Certifying the spin gap of p-xylylene in the Hubbard model

The molecule is C₈H₈, with the SMILES C=C1C=CC(=C)C=C1. Its eight carbons, numbered in that order, have one π orbital each, and the eight bonds are 1–2–3–4–5–6, 7–8, 2–8 and 5–7. The Hamiltonian is H = −t Σ hᵢⱼ + U Σ nᵢ↑nᵢ↓, where hᵢⱼ = Σσ (c†ᵢσ cⱼσ + h.c.) hops along a bond. Here t = 1 and U = 1.5, so energies are in units of t.

For eight π electrons in this finite lattice model, E(S) is the lowest energy with total spin S. Which spin lies lowest, and by how much?

Bounds are rounded outwards (lower ones down, upper ones up). Gaps and percentages come from the rounded numbers.

The Hückel levels are ±2.170, ±1.481, ±1 and ±0.311, so eight free electrons close a shell below a gap of 0.622. Atom by atom, the frontier orbitals are (0.58, 0.18, −0.26, −0.26, 0.18, 0.58, −0.26, −0.26) at −0.311 and (0.58, −0.18, −0.26, 0.26, 0.18, −0.58, 0.26, −0.26) at 0.311. Atoms 1, 3, 5 and 8 form one sublattice, against four in the other, so Lieb's theorem gives S = 0, but not the size of the gap. The table has the first four of the five possible spins.

S | multiplets | free electrons | E(S) ≤ (numerical eigenvector)
0 | 1,764 | −9.92 | −7.327
1 | 2,352 | −9.30 | −6.952
2 | 720 | −7.30 | −5.469
3 | 63 | −4.34 | −3.170

The trial states suggest Δ = E(1) − E(0) ≈ 0.375, but a positive lower bound on Δ needs a lower bound on E(1) above −7.327. We minimize ⟨H⟩ over moments for which ⟨A†B⟩ is a positive semidefinite matrix, and verify the dual solution in interval arithmetic. The sector enters as ⟨A†Z⟩ = 0 for Z = Σnᵢ − 8 and the total Sᶻ − S and S⁺, which annihilate a multiplet's top state. Moments are averaged over particle–hole conjugation and the four permutations of the atoms that preserve H. Rung 0 draws A and B from 1, cᵢσ, nᵢ, nᵢ↑nᵢ↓, cᵢ↑cᵢ↓ and the spins Sᵢ, and each later rung adds a family, all together with adjoints, spin-rotated images and i ↔ j.

rung | added | moments | seconds | E(0) ≥ | E(1) ≥ | Δ ≥ | Δ ≤
0 | – | 54 and 89 | 0.2 | −9.925 | −9.303 | −1.976 | 2.973
1 | nᵢ↓cᵢ↑ on the 8 atoms | 68 and 117 | 0.2 | −7.571 | −7.131 | 0.196 | 0.619
2 | Sᶻᵢcⱼ↑ + S⁻ᵢcⱼ↓ on the 8 bonds | 110 and 206 | 0.3 | −7.436 | −7.043 | 0.284 | 0.484
3 | Sᶻᵢcₖ↑ + S⁻ᵢcₖ↓ on the 10 pairs i, k two bonds apart | 197 and 385 | 0.8 | −7.374 | −7.014 | 0.313 | 0.422
4 | c†ⱼ↓cᵢ↑cᵢ↓ on the 8 bonds | 281 and 562 | 1.4 | −7.372 | −7.005 | 0.322 | 0.420
5 | c†c and cc on all 28 pairs (the D, Q and G conditions) | 406 and 882 | 3.2 | −7.353 | −6.975 | 0.352 | 0.401
6 | nᵢcⱼ↑ on the 8 bonds | 495 and 1070 | 4.9 | −7.347 | −6.968 | 0.359 | 0.395
7 | the spin-½ parts of c†cc, one factor per atom, on the 10 connected triples | 916 and 1975 | 32 | −7.337 | −6.959 | 0.368 | 0.385

Rung 1 is the first to prove Δ > 0, and the last bracket is 4.5% as wide as the expected gap. For the other spins, rung 1 without the condition on S⁺ gives E(S) ≥ −5.650 for all S ≥ 2. So the ground state is a singlet, and these bounds put every other spin at least 0.368 higher. Here the sectors are small enough for verified Cholesky factorizations of H − E. With the numerical eigenvectors they give −7.3280 ≤ E(0) ≤ −7.3279 and −6.9527 ≤ E(1) ≤ −6.9526, so 0.3752 ≤ Δ ≤ 0.3754. The differences of each rung's two lower bounds, 0.440, 0.393, 0.360, 0.367, 0.378, 0.379 and 0.378 from rung 1 on, are only estimates. At rung 7, a rotation-invariant mixture with only ⟨S²⟩ ≥ 2 has 916 moments and gives E(1) ≥ −7.016, a loss of 0.057. Keeping Sᶻ = 1 but dropping the condition on S⁺ gives −6.959, with no loss at these digits.

Some uncertified moments at rung 7, beside the symmetry-averaged trial states', are:

moment | S = 0, optimum | S = 0, trial | S = 1, optimum | S = 1, trial
⟨Sᶻ₁⟩ | 0.000 | 0.000 | 0.376 | 0.378
⟨Sᶻ₂⟩ | 0.000 | 0.000 | 0.004 | 0.003
⟨Sᶻ₃⟩ | 0.000 | 0.000 | 0.060 | 0.059
⟨h₁₂⟩ | 1.403 | 1.412 | 0.952 | 0.949
⟨h₂₃⟩ | 0.907 | 0.903 | 1.124 | 1.126
⟨h₃₄⟩ | 1.544 | 1.550 | 1.301 | 1.306
electrons per orbital at −1.000 | 1.954 | 1.955 | 1.952 | 1.956
electrons per orbital at −0.311 | 1.822 | 1.833 | 1.006 | 1.003
electrons per orbital at 0.311 | 0.178 | 0.167 | 0.995 | 0.997
electrons per orbital at 1.000 | 0.047 | 0.045 | 0.048 | 0.044

For other values of U the first rungs give these lower bounds on Δ.

U | E(0) ≤ | E(1) ≤ | difference | rung 1 | rung 2 | rung 3 | rung 4 | rung 5 | rung 6 | rung 7
1 | −8.106 | −7.671 | 0.435 | 0.342 | 0.384 | 0.402 | 0.408 | 0.425 | 0.428 | 0.432
2 | −6.631 | −6.298 | 0.333 | 0.059 | 0.201 | 0.240 | 0.251 | 0.293 | 0.303 | 0.319
4 | −4.560 | −4.308 | 0.252 | −0.340 | −0.016 | 0.065 | 0.075 | 0.126 | 0.139 | 0.183
8 | −2.602 | −2.436 | 0.166 | −0.473 | −0.118 | 0.000 | 0.006 | 0.026 | 0.042 | 0.080
16 | −1.355 | −1.265 | 0.090 | −0.320 | −0.085 | 0.008 | 0.010 | 0.017 | 0.023 | 0.038